Ground-state bootstrap of two coupled Kerr oscillators with one-photon driving

Bosonic modes a and b have, with no cut-off on the number of quanta,
  H = a†²a² − 2a†a + 0.5(a† + a) + b†²b² − 2b†b + 0.5(b† + b) − (a†b† + ab).
Bound its lowest eigenvalue E₀ on both sides.

Bounds, including derived ones, are rounded outwards (lower ones down, upper ones up). Widths and growth factors come from the printed numbers, and keep two significant digits.

Means are taken in a ground state, averaged over (a, b) → (b, a) and complex conjugation, so they are real. The equations of motion are
  [a, H] = 2a†a² − 2a − b† + 0.5
  [b, H] = 2b†b² − a† − 2b + 0.5
Stationarity, ⟨[O, H]⟩ = 0, gives
  O = a: 2⟨a†a²⟩ − 2⟨a⟩ − ⟨b⟩ + 0.5 = 0
  O = a²: 4⟨a†a³⟩ − 2⟨a²⟩ − 2⟨b†a⟩ + ⟨a⟩ = 0
  O = ab: 2⟨a†a²b⟩ + 2⟨b†ab²⟩ − ⟨a†a⟩ − 4⟨ab⟩ − ⟨b†b⟩ + 0.5⟨a⟩ + 0.5⟨b⟩ − 1 = 0
  O = b: 2⟨b†b²⟩ − ⟨a⟩ − 2⟨b⟩ + 0.5 = 0
No operator lowers the ground energy, so ⟨O†[H, O]⟩ ≥ 0:
  O = a: −2⟨a†²a²⟩ + 2⟨a†a⟩ + ⟨ab⟩ − 0.5⟨a⟩ ≥ 0
  O = a†: 2⟨a†²a²⟩ + 2⟨a†a⟩ − ⟨ab⟩ + 0.5⟨a⟩ − 2 ≥ 0
  O = a†a: ⟨ab⟩ − 0.5⟨a⟩ ≥ 0
  O = a†b: 2⟨a†²b†a²b⟩ − 2⟨a†b†²ab²⟩ + ⟨a†a²b⟩ + 4⟨a†b†ab⟩ − ⟨b†ab²⟩ − 2⟨b†²b²⟩ − 0.5⟨a†ab⟩ + 0.5⟨b†ab⟩ + 2⟨ab⟩ − 0.5⟨b⟩ ≥ 0

For a short certificate, H equals −9.5 + v†Gv, where the positive pivots of G's Gaussian elimination show that it is a sum of squares:
  v = (b†b, a†a, b, a, b†, a†, 1), G = [1, 0, −0.413, −0.297, 0.413, 0.297, −2.04; 0, 1, −0.297, −0.413, 0.297, 0.413, −2.04; −0.413, −0.297, 0.61, −0.044, 0, −0.5, 1.52; −0.297, −0.413, −0.044, 0.61, −0.5, 0, 1.52; 0.413, 0.297, 0, −0.5, 0.47, 0.044, −1.433; 0.297, 0.413, −0.5, 0, 0.044, 0.47, −1.433; −2.04, −2.04, 1.52, 1.52, −1.433, −1.433, 8.56], pivots ≈ 1.0, 1.0, 0.35, 0.11, 0.0053, 0.0017, 0.048
So E₀ ≥ −9.5.

By themselves, squares O†O with O above degree 2 add nothing, since their leading terms can't cancel. They count in the rows that impose both ⟨O†O⟩ ≥ 0 and ⟨O†[H, O]⟩ ≥ 0. The table has the least and greatest ⟨H⟩ that the constraints allow, for all O up to a degree, from exactly checked semidefinite duals. The width between them is relative to 1.96, the best upper bound's gain over the best coherent state, whose energy is about −7.028.

constraints | free moments | lower | upper | width | seconds
squares only | 21 | −9.018 | none | — | 0.04
both, degree 2 | 29 | −9.016 | −4.48 | 2.3 | 0.1
both, degree 3 | 66 | −8.98874 | −8.74 | 0.13 | 0.5
both, degree 4 | 123 | −8.98814738 | −8.98790 | 1.3×10⁻⁴ | 4
both, degree 5 | 204 | −8.98814718 | −8.98814717 | 5.1×10⁻⁹ | 44

A trial state with 30 oscillator states a mode gives E₀ ≤ −8.98814717. With constraints left out at degree 4, each bound's distance from the opposite end of the best interval, [−8.98814718, −8.98814717], grows by the factor in brackets:

restriction | lower | upper
O above degree 2 only annihilates | −9.002 (×66000) | −6.56 (×9800)
O above degree 2 has at most one creation operator | −8.98880 (×3100) | −8.84 (×600)
no O above degree 2 mixes modes | −8.9910 (×14000) | −8.33 (×2700)
⟨O†[H, O]⟩ ≥ 0 only to degree 3, stationarity kept | −8.98814810 (×4.4) | −8.9862 (×7.9)
⟨O†O⟩ only to degree 3 | −8.988225 (×370) | −8.977 (×45)

With ⟨H⟩ at most the trial state's energy, the constraints bound other means, beside uncertified values.

mean of | certified at degree 4 | an optimum with squares only
a†a | [2.02654, 2.02655] | 2.03
a†²a² | [2.78549, 2.78550] | 2.76
a† + a | [−2.48419, −2.48418] | −2.45
a†² + a² | [2.02040, 2.02041] | 1.94
a†b + b†a | [2.51841, 2.51843] | 2.42
a†b† + ab | [3.96876, 3.96877] | 3.97
a†b†ab | [4.45443, 4.45445] | 4.46

The best coherent state, rounded to a = −1.3 and b = −1.3, gives E₀ ≤ −7.027. On the Fock states |1, 1⟩, |1, 2⟩, |2, 1⟩, |2, 2⟩, |3, 2⟩,
  H = [−4, 0.5√2, 0.5√2, −2, 0; 0.5√2, −4, 0, 0.5√2, 0; 0.5√2, 0, −4, 0.5√2, −√6; −2, 0.5√2, 0.5√2, −4, 0.5√3; 0, 0, −√6, 0.5√3, −2],
and the vector (0.91, −0.42, −0.86, 1, −0.57) gives E₀ ≤ −7.2. The ratio ⟨a†²a²⟩/⟨a†a⟩² is in [0.6782, 0.6783], so the number distribution is narrower than Poisson's. The variance of a + a† is in [0.9022, 0.9024], below the vacuum's 1. The covariance of a†a and b†b is positive, in [0.34752, 0.34759].